Extinction rate of a population with infection, infection at distance 2, erosion and death by isolation

Each site of an infinite chain is empty (0) or holds a particle (1). Strings of adjacent sites change as follows, with * for any site, which stays as it is:
1 → 0 at rate 1
10 → 11 and 01 → 11 at rate 0.75 each
1*0 → 1*1 and 0*1 → 1*1 at rate 0.25 each
10 → 00 and 01 → 00 at rate 2 each
010 → 000 at rate 1
Bound the gap α above the empty state: the supremum of the rates at which the mean particle number decays exponentially from every finite start.

Bounds are rounded outwards (lower ones down, upper ones up). Percentages come from the printed bounds.

Let [w] count the occurrences of a pattern w, with * for any site, and let a prime denote the expected rate of change. Empty sites can be eliminated, as in [10] = [1] − [11]. Then
[1]′ = −4[1] + 4.5[11] − 0.5[1*1] − [111]
[11]′ = 1.5[1] − 7[11] + 1.5[1*1] + 2[111] + 0.5[1**1] − 0.25[1*11] − 0.25[11*1]
[1*1]′ = 0.5[1] + 1.5[11] − 12.5[1*1] + 4.5[111] + 1.5[1**1] + 2.25[1*11] + 2.25[11*1] − 2[1111] + 0.5[1***1] − 0.5[1*1*1]
[111]′ = 2[11] + 1.5[1*1] − 10.5[111] + [1*11] + [11*1] + 2[1111] + 0.25[1**11] − 0.25[1*111] + 0.25[11**1] − 0.25[111*1]

Lower bounds. These equations need not close. It is enough to find a combination F, at least a multiple of the particle number, with F′ ≤ −γF in every finite configuration; then α ≥ γ.
- F = [1] has F′ = −4[1] + 4.5[11] − 0.5[1*1] − [111]. On the configurations 1, 11, 101, 111, 1001, 1011, 1101, 1111, −F′/F is 4.00, 1.75, 4.25, 1.50, 4.00, 2.67, 2.67, 1.38. In general −F′ − F = 1.5[01] + 1.5[010] + 0.5[101] ≥ 0, so α ≥ 1.
- F = [1] + [11] has F′ = −2.5[1] − 2.5[11] + [1*1] + [111] + 0.5[1**1] − 0.25[1*11] − 0.25[11*1]. On the configurations 1, 11, 101, 111, 1001, 1011, 1101, 1111, −F′/F is 2.50, 2.50, 2.00, 2.10, 2.25, 2.19, 2.19, 1.93. In general −F′ − 1.5F = 0.5[001] + 1.5[011] + 0.5[0001] + 0.25[0011] + 0.25[1100] ≥ 0, so α ≥ 1.5.
- F = 12[1] + 11[11] + 3[1*1] + 2[111] = 12[1] + 11[11] + 3[101] + 5[111] has F′ = −30[1] − 14.5[11] − 24[1*1] + 2.5[111] + 10[1**1] + 6[1*11] + 6[11*1] − 2[1111] + 1.5[1***1] + 0.5[1**11] − 1.5[1*1*1] − 0.5[1*111] + 0.5[11**1] − 0.5[111*1]. On the configurations 1, 11, 101, 111, 1001, 1011, 1101, 1111, −F′/F is 2.50, 2.13, 3.11, 2.23, 2.08, 2.25, 2.25, 2.05. In general −F′ − 1.64F = 0.08[1] + 0.24[01] + 1.28[101] + 8.5[0001] + 2.7[0011] + 14[0101] + 20[0111] + 13.8[1010] + 1.5[00001] + 2[00011] + 2.5[01011] + 2[11000] ≥ 0, so α ≥ 1.64.

Upper bounds. Ending the process once its particles span more than 3 sites only speeds the decay. The shapes 1, 11, 101, 111 then have the generator G = [[−8,1.5,0.5,0], [6,−8.5,0,2], [12,0,−15.5,1.5], [0,6,1,−9.5]]. The vector f = (3, 7, 4, 8) has −Gf = (11.5, 25.5, 14, 30) ≤ 3.84f, so α ≤ 3.84. Widths 2, 4, 6, 9, 12 with f optimized give 5.24, 2.99, 2.41, 2.213, 2.189 (the last in 5 s).

An F with F′ ≥ −γF likewise gives α ≤ γ. Linear programs over the patterns up to each length, verified in integers, give:
length | α ≥ | α ≤ | seconds
1 | 1.00 | 4.50 | 0.2
2 | 1.50 | 2.50 | 0.2
3 | 1.65 | 2.29 | 0.2
4 | 1.83 | 2.216 | 0.3
5 | 1.98 | 2.195 | 0.4
6 | 2.07 | 2.189 | 1
8 | 2.160 | 2.187 | 21

So 2.160 ≤ α ≤ 2.187, a width of 1.2% of the upper bound. Counts of single sites reach 46% of the upper bound.